The second [3,1]P° level of four electrons on a many-valley donor of charge 6, by projecting the repulsion

In an isotropic effective-mass model, four electrons with spin and valley labels are bound to a fixed charge Z = 6. In the continuum and in effective hartree, H = Σᵢ(pᵢ²/2 − 6/rᵢ) + Σᵢ<ⱼ 1/rᵢⱼ. The sector [3,1]P° has an orbital function of Young symmetry [3,1] (three electrons can share an orbital, but not four), L = 1 and odd parity, with multiplets at E₁ ≤ E₂ ≤ …. Enclose E₂.

Bounds and ranges are rounded outwards (lower ends down, upper ends up), with the blocks' levels rounded down. The shares kept and each step's gap come from the printed numbers.

Without repulsion the orbitals lie at −18/n², and [3,1]P° begins with 1s³2p at −58.5; 1s³3p at −56; 1s³4p at −55.125. So E₂ ≥ −56. As Z → ∞ the second level becomes 1s³3p. The hydrogenic Slater integrals of 1s³3p, in units of Z, are F⁰ = 5/8 for 1s²; F⁰ = 1783/16384, G¹ = 891/65536 for 1s3p.

For a projector P on pair functions, Cauchy–Schwarz gives 1/r₁₂ ≥ P(P r₁₂ P)⁻¹P (Bazley). With a single function this replaces ⟨1/r₁₂⟩ by 1/⟨r₁₂⟩. At Z = 6 the six pairs of 1s³3p [3,1]P° are:
pair | number | ⟨1/r₁₂⟩ | ⟨r₁₂⟩ | share kept
1s² [2]S | 3 | F⁰ = 3.750 | 0.3646 | 73%
1s3p [1,1]P° | 2 | F⁰ − G¹/3 = 0.6258 | 2.106 | 76%
1s3p [2]P° | 1 | F⁰ + G¹/3 = 0.6801 | 2.097 | 70%
Summed over pairs, that keeps 9.65 of a repulsion of 13.2.

Let P cover all pairs from 1s, 2p–3p, so that an electron outside this set feels no repulsion. Lower all omitted orbitals of each l to the first of them, written for instance ≥4p (Fox). This comparison Hamiltonian splits into blocks. The inner block, with all four in the set, has 16 states, starting at −46.978 and −45.929. The others have infinitely degenerate levels. Here are the lowest few, one for each symmetry of the core, which is named by its largest component:
1s³ [3]S + ≥4p: −45.728 − 18/16 ≥ −46.853
1s²2p [2,1]P° + ≥2s: −35.465 − 18/4 ≥ −39.965
The first undercuts −45.929, so E₂ ≥ −46.853.

Next we add hydrogenic shells or compact orbitals r^(l+j) exp(−12r), j = 0, 1, …, whose one-electron levels are also replaced by lower bounds. Compact (1,1) means one s and one p in all. At each step E₂ lies above the lesser of the two block columns, and below full CI in the same orbitals, all verified in interval arithmetic. Gaps are relative to 11.943, the best CI energy's rise above −56, and times leave out the integrals and the other moves.
step | added | states | inner block's second level | lowest other block | CI | gap | seconds | other moves tried, and their gaps
1 | 1s, 2p–3p | 16 | −45.929 | [3]S + ≥4p at −46.853 | −41.922 | 41% | 0.08 | –
2 | 4p–5p | 108 | −46.254 | [3]S + ≥6p at −46.218 | −43.261 | 25% | 0.04 | compact (1,1): 28%
3 | compact (1,1) | 430 | −44.987 | [3]S + ≥6p at −44.949 | −43.555 | 12% | 0.1 | 6p: 25%
4 | compact (2,2,1) | 2028 | −44.478 | [3]S + ≥6p at −44.446 | −43.885 | 5.0% | 0.5 | 6p: 12%
5 | compact (3,3,2,1) | 7498 | −44.300 | [3]S + ≥6p at −44.273 | −44.010 | 2.4% | 1.8 | 6p: 5.0%; 3d: 5.0%
6 | compact (5,4,3,2) | 23394 | −44.228 | [3]S + ≥6p at −44.207 | −44.057 | 1.4% | 5.0 | 6p: 2.4%; 3d: 2.4%
7 | 6p | 29592 | −44.228 | [3]S + ≥7p at −44.075 | −44.057 | 1.4% | 6.0 | 3d: 1.4%
Step 2 moves the limiting block's ≥4p to ≥6p, worth 18(1/16 − 1/36) = 0.625, and the bound, now set by the inner block, gains 0.599. Thus −44.228 ≤ E₂ ≤ −44.057, from step 7.

These diagnostics are uncertified, and use unrounded values. The last CI state's repulsion of 10.7 comes mainly from the pair symmetries below. The fourth column is the share that the projection misses in each step's own CI state. The last is how far the second inner level, whichever state that then is, falls if this symmetry's repulsion is dropped.
symmetry | pairs | repulsion | missed at steps 1–7 | fall
[2]S | 3.00 | 9.65 | 26%, 26%, 6.5%, 2.9%, 2.0%, 1.6%, 1.6% | 10.3
[1,1]P° | 2.00 | 0.671 | 24%, 2.2%, 1.7%, 1.2%, 0.79%, 0.51%, 0.49% | 0.877
[2]P° | 1.00 | 0.358 | 32%, 3.3%, 2.7%, 1.8%, 1.1%, 0.83%, 0.81% | 0.431
In all 0.16 is missed, 96% of it in [2]S pairs, against a last gap of 0.171. Traces aside, the CI state (in brackets, the inner block's) has 2.997 (2.997) s and 1.003 (1.002) p electrons, and in unscreened orbitals it includes 70% (68%) 1s³4p, 14% (17%) 1s³3p, 8.4% (8.5%) 1s³2p and 2.9% (2.4%) 1s³5p.

The [3,1]P° continuum starts at the lowest [3]S level of three electrons, which a separate calculation puts in [−43.56, −43.55]. So E₂ is bound by 0.49 to 0.68. Step 7's other eigenvalues put E₁ in [−44.903, −44.709]. With the inner block's next level in place of its second, the best step gives only E₃ ≥ −44.075, which proves no gap above E₂.

Beyond first order, Δ = E₂ + (14/9)Z² − 2.19695Z lies in [−1.410, −1.238]. Projection and CI at other charges give:
Z = 4 (1s, 2p–7p + 14 compact): E₂ in [−17.510, −17.346], Δ in [−1.409, −1.244]
Z = 10 (1s, 2p–6p + 14 compact): E₂ in [−135.174, −134.799], Δ in [−1.588, −1.212]